Density-matrix conditions for a 12-site piece of the triangular lattice in the Hubbard model

The sites, with one orbital each, lie on a triangular grid:

   1   2   3
 4   5   6   7
   8   9  10
    11  12

The 24 nearest-neighbour bonds are 1–2–3, 4–5–6–7, 8–9–10, 11–12, 1–4, 1–5, 2–5, 2–6, 3–6, 3–7, 4–8, 5–8, 5–9, 6–9, 6–10, 7–10, 8–11, 9–11, 9–12 and 10–12. The Hamiltonian is H = −t Σ hᵢⱼ + Σ εᵢnᵢ + U Σ nᵢ↑nᵢ↓, where hᵢⱼ = Σσ (c†ᵢσ cⱼσ + h.c.) hops along a bond. Here t = 1 and U = 6, so energies are in units of t. The site energy εᵢ is 2 on sites 5, 6 and 9, and 0 elsewhere.

We bound E₀, the lowest energy of this finite lattice model with 14 electrons and any spin, by minimizing ⟨H⟩ under conditions that every two-electron density matrix obeys. The dual solutions are verified in interval arithmetic.

Bounds are rounded outwards (lower ones down, upper ones up). Gaps, gains and their percentages come from the printed numbers.

The one-electron levels are −3.562, −2.085 (twice), −0.364 (twice), 0.562, 1, 1.810 (twice), 2 and 3.639 (twice), so 14 free electrons close a shell below a gap of 0.810. The best determinant found, which breaks spin symmetry with |n↑ − n↓| up to 0.80, gives E₀ ≤ 10.242 and a Lanczos vector of spin 0 over 627,264 determinants gives E₀ ≤ 8.161, a correlation energy of 2.081.

Averaged over spin rotations and the six permutations of the sites that preserve H, the one- and two-electron density matrices have 955 distinct entries, which fix ⟨H⟩ and are tied by ⟨Σnᵢ⟩ = 14 and ⟨c†c(Σnᵢ − 14)⟩ = 0. Condition D asks for ⟨A†A⟩ ≥ 0 for every combination A of products cc, which gives blocks of 78 singlet and 66 triplet pairs. Alone, it lets all 91 electron pairs take the ground state of two electrons with the one-body terms divided by 13. That energy is at least −0.5027 for a singlet and −0.4344 for a triplet, so E₀ ≥ 91×(−0.5027) = −45.7457. This puts 12.58 electrons in one orbital.

Q does the same for c†c†, and G for c†c less a constant, with 144 charge and 144 spin operators. T1 and T2 ask for ⟨A†A + AA†⟩ ≥ 0 with A made of ccc or of c†cc, in which three-electron terms cancel. Here their terms lie on at most two sites or on one of the 55 connected triples. Symmetry splits the blocks further.

conditions | largest block | seconds | E₀ ≥ | gap/correlation energy
DQ | 43 | 1.1 | 4.043 | 198%
DG | 74 | 3.5 | 4.767 | 163%
DQG | 74 | 4.2 | 6.572 | 76%
DQG + T1 | 122 | 7.2 | 6.735 | 69%
DQG + T2 terms within a bond | 79 | 4.1 | 6.576 | 76%
DQG + T2 terms on any two sites | 208 | 6.2 | 6.669 | 72%
DQG + T1 + T2 | 373 | 43 | 7.013 | 55%

The optima found violate the missing conditions by these lowest eigenvalues, for A with a unit vector of coefficients over distinct products of spin orbitals.

optimum | Q (singlet, triplet) | G (charge, spin) | T1 (spin ½, 3/2) | T2 (spin ½, 3/2)
D | −5.5, −5.5 | −13, −76 | −5.3, −4.7 | −43, −43
DQ | imposed | −0.35, −0.51 | −0.089, −0.049 | −0.47, −0.48
DG | −0.17, −0.068 | imposed | −0.12, −0.0092 | −0.16, −0.061
DQG | imposed | imposed | −0.041, ≥ 0 | −0.061, −0.021
DQG + T1 | imposed | imposed | imposed | −0.030, −0.021

A most violated T2 operator at the DQG optimum has 0.02%, 77.08% and 22.90% of its weight on one, two and three sites. Of the 0.441 that T1 and T2 gain together, T1 alone brings 37% and T2 within bonds 1%. Taking one block out of DQG lowers its unrounded bound by 1.464 for Q's singlets, 0.530 for G's spin block, 0.207 for D's singlets, 0.102 for Q's triplets and 0.064 for G's charge block, and by under 0.001 for D's triplets. Some of the uncertified optimal moments compare with the symmetry-averaged trial state's as follows.

moment | DQ | DQG | all five | trial state
⟨n₁⟩ | 1.226 | 1.233 | 1.233 | 1.250
⟨n₂⟩ | 1.206 | 1.225 | 1.223 | 1.232
⟨n₅⟩ | 1.008 | 0.976 | 0.977 | 0.935
⟨n₁↑n₁↓⟩ | 0.231 | 0.246 | 0.254 | 0.280
⟨n₂↑n₂↓⟩ | 0.213 | 0.243 | 0.251 | 0.260
⟨n₅↑n₅↓⟩ | 0.066 | 0.094 | 0.103 | 0.112
⟨h₁₂⟩ | 0.815 | 0.701 | 0.706 | 0.655
⟨h₁₄⟩ | 0.776 | 0.689 | 0.702 | 0.700
⟨h₁₅⟩ | 0.529 | 0.530 | 0.516 | 0.592
⟨h₂₅⟩ | 0.472 | 0.466 | 0.501 | 0.407
⟨h₅₆⟩ | 0.701 | 0.652 | 0.641 | 0.729
⟨S₁·S₂⟩ | −0.292 | −0.126 | −0.130 | −0.147
⟨S₁·S₄⟩ | −0.241 | −0.098 | −0.106 | −0.054
⟨S₁·S₅⟩ | −0.136 | −0.054 | −0.057 | −0.091
⟨S₂·S₅⟩ | −0.099 | −0.042 | −0.056 | −0.002
natural occupation 6 | 1.861 | 1.688 | 1.684 | 1.747
natural occupation 7 | 1.060 | 1.082 | 1.030 | 0.988
natural occupation 8 | 0.654 | 0.817 | 0.742 | 0.962
natural occupation 9 | 0.304 | 0.416 | 0.432 | 0.330

As the electron number N varies, the first three rungs give these lower bounds.

N | best determinant | trial spin | E₀ ≤ | DQ | DG | DQG | last gap/correlation energy
10 | −6.382 | 0 | −8.002 | −12.410 | −9.640 | −9.556 | 96%
11 | −3.599 | 1/2 | −5.201 | −10.283 | −7.182 | −7.071 | 117%
12 | 0.326 | 0 | −1.702 | −7.135 | −3.923 | −3.628 | 95%
13 | 5.125 | 1/2 | 3.012 | −2.057 | 0.082 | 1.058 | 92%
14 | 10.242 | 0 | 8.161 | 4.043 | 4.767 | 6.572 | 76%
15 | 15.498 | 1/2 | 13.890 | 10.608 | 10.063 | 12.605 | 80%
16 | 21.238 | 1 | 20.057 | 17.511 | 15.941 | 19.046 | 86%